Order of two Bloch levels at k = (1/2, 0, 0) in a monoclinic lattice with space group P2₁/m

A particle in the infinite continuum has H = −∇² + V, with

V = 0.4 C₁ + 0.3 C₂ + 0.3 C₃
C₁ = cos x
C₂ = sin x sin y
C₃ = cos z

The coordinates are the phases bᵢ·r of the cell's reciprocal basis, so ∇² = ∂x² + 0.5∂x∂z + 0.75∂y² + 2∂z², with energies in units of ħ²b₁²/2m. Reciprocal vectors G = (h, j, l) have integer entries, and |G|² = h² + 0.5hl + 0.75j² + 2l².

At Bloch vector k = (1/2, 0, 0), sector A is even under (x, y, z) → (−x, −y, −z) and (−x, y + π, −z). Sector B is even under (x, −y + π, z), and odd under (−x, −y, −z). Bound their lowest levels, E_A and E_B, and Δ = E_B − E_A.

Bounds are rounded outwards (lower ones down, upper ones up). Percentages and bounds on Δ come from the printed numbers.

Term by term V ≥ −(0.4×1 + 0.3×1 + 0.3×1) = −1, and subdividing the cell proves V ≥ v = −0.801.

Sector A has symmetrized waves of kinetic energy 0.25, 1, 2, …, of which ten are needed.

function | kinetic energy t | mean square
f₁ = cos(x/2) | 0.25 | 1/2
f₂ = sin(x/2) sin y | 1 | 1/4
f₃ = cos(x/2 − z) | 2 | 1/2
f₄ = cos(3x/2) | 2.25 | 1/2
f₅ = cos(x/2 + z) | 2.5 | 1/2
f₆ = sin(3x/2) sin y | 3 | 1/4
f₇ = cos(3x/2 − z) | 3.5 | 1/2
f₈ = cos(3x/2 + z) | 5 | 1/2
f₉ = cos(5x/2) | 6.25 | 1/2
f₁₀ = sin(5x/2) sin y | 7 | 1/4

C₁f₁ = (1/2) f₁ + (1/2) f₄
C₂f₁ = (1/2) f₂ + (1/2) f₆
C₃f₁ = (1/2) f₃ + (1/2) f₅
Vf₁ = 0.2 f₁ + 0.15 f₂ + 0.15 f₃ + 0.2 f₄ + 0.15 f₅ + 0.15 f₆
C₁f₄ = (1/2) f₁ + (1/2) f₉
C₂f₄ = −(1/2) f₂ + (1/2) f₁₀
C₃f₄ = (1/2) f₇ + (1/2) f₈
Vf₄ = 0.2 f₁ − 0.15 f₂ + 0.15 f₇ + 0.15 f₈ + 0.2 f₉ + 0.15 f₁₀

So f₁ has energy θ = 0.25 + 0.2 = 0.45, and squared couplings (after normalization) w₂ = 0.15²/2 = 0.01125, w₃ = 0.15² = 0.0225, w₄ = 0.2² = 0.04, w₅ = 0.15² = 0.0225 and w₆ = 0.15²/2 = 0.01125. Orthogonal to f₁ and f₄, H ≥ t + v ≥ 1 − 0.801 = 0.199. So E = 0.139 is a lower bound if the Schur complement of H − E on f₁ and f₄ is nonnegative. Each other function lowers that by at most the product of its couplings over t + v − E, which leaves 1/2 × [[a, b], [b, c]], with
a = 0.311 − 0.01125/0.06 − 0.0225/1.06 − 0.0225/1.56 − 0.01125/2.06 ≥ 0.0823
c = 2.111 − 0.01125/0.06 − 0.0225/2.56 − 0.0225/4.06 − 0.04/5.31 − 0.01125/6.06 ≥ 1.8997
|b| = |0.2 + 0.01125/0.06| ≤ 0.3875
As a > 0 and ac ≥ b², E_A ≥ 0.139. From above, f₁ + u f₄ has energy (0.45 + 0.4 u + 2.25 u²)/(1 + u²), and u = −0.11 gives E_A ≤ 0.429.

Sector B starts at t = 0.25, 1, 2, …, of which ten are needed.

function | t | mean square
g₁ = sin(x/2) | 0.25 | 1/2
g₂ = cos(x/2) sin y | 1 | 1/4
g₃ = sin(x/2 − z) | 2 | 1/2
g₄ = sin(3x/2) | 2.25 | 1/2
g₅ = sin(x/2 + z) | 2.5 | 1/2
g₆ = cos(3x/2) sin y | 3 | 1/4
g₇ = sin(3x/2 − z) | 3.5 | 1/2
g₈ = sin(3x/2 + z) | 5 | 1/2
g₉ = sin(5x/2) | 6.25 | 1/2
g₁₀ = cos(5x/2) sin y | 7 | 1/4

C₁g₁ = −(1/2) g₁ + (1/2) g₄
C₂g₁ = (1/2) g₂ − (1/2) g₆
C₃g₁ = (1/2) g₃ + (1/2) g₅
Vg₁ = −0.2 g₁ + 0.15 g₂ + 0.15 g₃ + 0.2 g₄ + 0.15 g₅ − 0.15 g₆
C₁g₄ = (1/2) g₁ + (1/2) g₉
C₂g₄ = (1/2) g₂ − (1/2) g₁₀
C₃g₄ = (1/2) g₇ + (1/2) g₈
Vg₄ = 0.2 g₁ + 0.15 g₂ + 0.15 g₇ + 0.15 g₈ + 0.2 g₉ − 0.15 g₁₀

Here θ = 0.25 − 0.2 = 0.05, and w₂ = 0.15²/2 = 0.01125, w₃ = 0.15² = 0.0225, w₄ = 0.2² = 0.04, w₅ = 0.15² = 0.0225 and w₆ = 0.15²/2 = 0.01125. Keeping g₁ and g₄, with E = −0.044 below 1 − 0.801:
a = 0.094 − 0.01125/0.243 − 0.0225/1.243 − 0.0225/1.743 − 0.01125/2.243 ≥ 0.0116
c = 2.294 − 0.01125/0.243 − 0.0225/2.743 − 0.0225/4.243 − 0.04/5.493 − 0.01125/6.243 ≥ 2.2251
|b| = |0.2 − 0.01125/0.243| ≤ 0.1538
As a > 0 and ac ≥ b², E_B ≥ −0.044. From above, g₁ + u g₄ has energy (0.05 + 0.4 u + 2.25 u²)/(1 + u²), and u = −0.09 gives E_B ≤ 0.032.

So far −0.473 ≤ Δ ≤ −0.107, which already puts B lower. Now let P project on a sector's n functions of least kinetic energy, listed above or not. Ritz's upper bound ignores the rest. Schur's lower bound keeps the couplings to them, but lowers V to −0.801 among them. Aronszajn's lowers W = V + 0.801 ≥ 0 to WP(PWP)⁻¹PW, and also bounds the second level, which Temple's inequality needs.

sector | n | Ritz (upper) | Schur | Aronszajn | Temple | (upper − best lower)/splitting | time
A | 1 | 0.45 | 0.14 | 0.16 | no bound | 78% | 4 ms
A | 3 | 0.408 | 0.347 | 0.351 | 0.205 | 15% | 4 ms
A | 7 | 0.3721 | 0.3693 | 0.3695 | 0.3553 | 0.70% | 4 ms
A | 16 | 0.37019 | 0.37000 | 0.37001 | 0.36769 | 0.048% | 5 ms
A | 37 | 0.37002916 | 0.37002888 | 0.37002888 | 0.37002173 | 7.5×10⁻⁵% | 9 ms
B | 1 | 0.050 | −0.057 | −0.043 | −0.492 | 25% | 5 ms
B | 3 | 0.029 | −0.019 | −0.015 | −0.045 | 12% | 4 ms
B | 7 | −0.00292 | −0.00382 | −0.00376 | −0.00564 | 0.22% | 4 ms
B | 16 | −0.00353 | −0.00366 | −0.00366 | −0.00417 | 0.035% | 5 ms
B | 37 | −0.00364057 | −0.00364075 | −0.00364075 | −0.00364230 | 4.8×10⁻⁵% | 7 ms

Hence −0.37366991 ≤ Δ ≤ −0.37366945, and B is lower. Among all the levels at this k (uncertified), E_A is band 2 and E_B is band 1.

First-order perturbation theory gives Δ = −0.4. Second order gives 0.45 − 0.01125/0.75 − 0.0225/1.75 − 0.04/2 − 0.0225/2.25 − 0.01125/2.75 ≈ 0.3881 for A, which is provably too high, by about 4.8% of |Δ|. For B it gives 0.05 − 0.01125/0.75 − 0.0225/1.75 − 0.04/2 − 0.0225/2.25 − 0.01125/2.75 ≈ −0.0119, which is provably too low, by about 2.2% of |Δ|.

Against E_A ≈ 0.370029, at n = 7 the Ritz value, 0.372052, is 0.002023 too high and the Schur bound, 0.369365, is 0.000664 too low. The omitted part of the state has mean kinetic energy 3.6 and mean potential −0.06 (uncertified), where the bound assumes −0.801. Giving every omitted function the least of their kinetic energies, 3.25, makes the Schur bound 0.368657, which multiplies its error by 2.1. Using the floor −1 instead makes the Schur bound 0.369107, which multiplies its error by 1.4.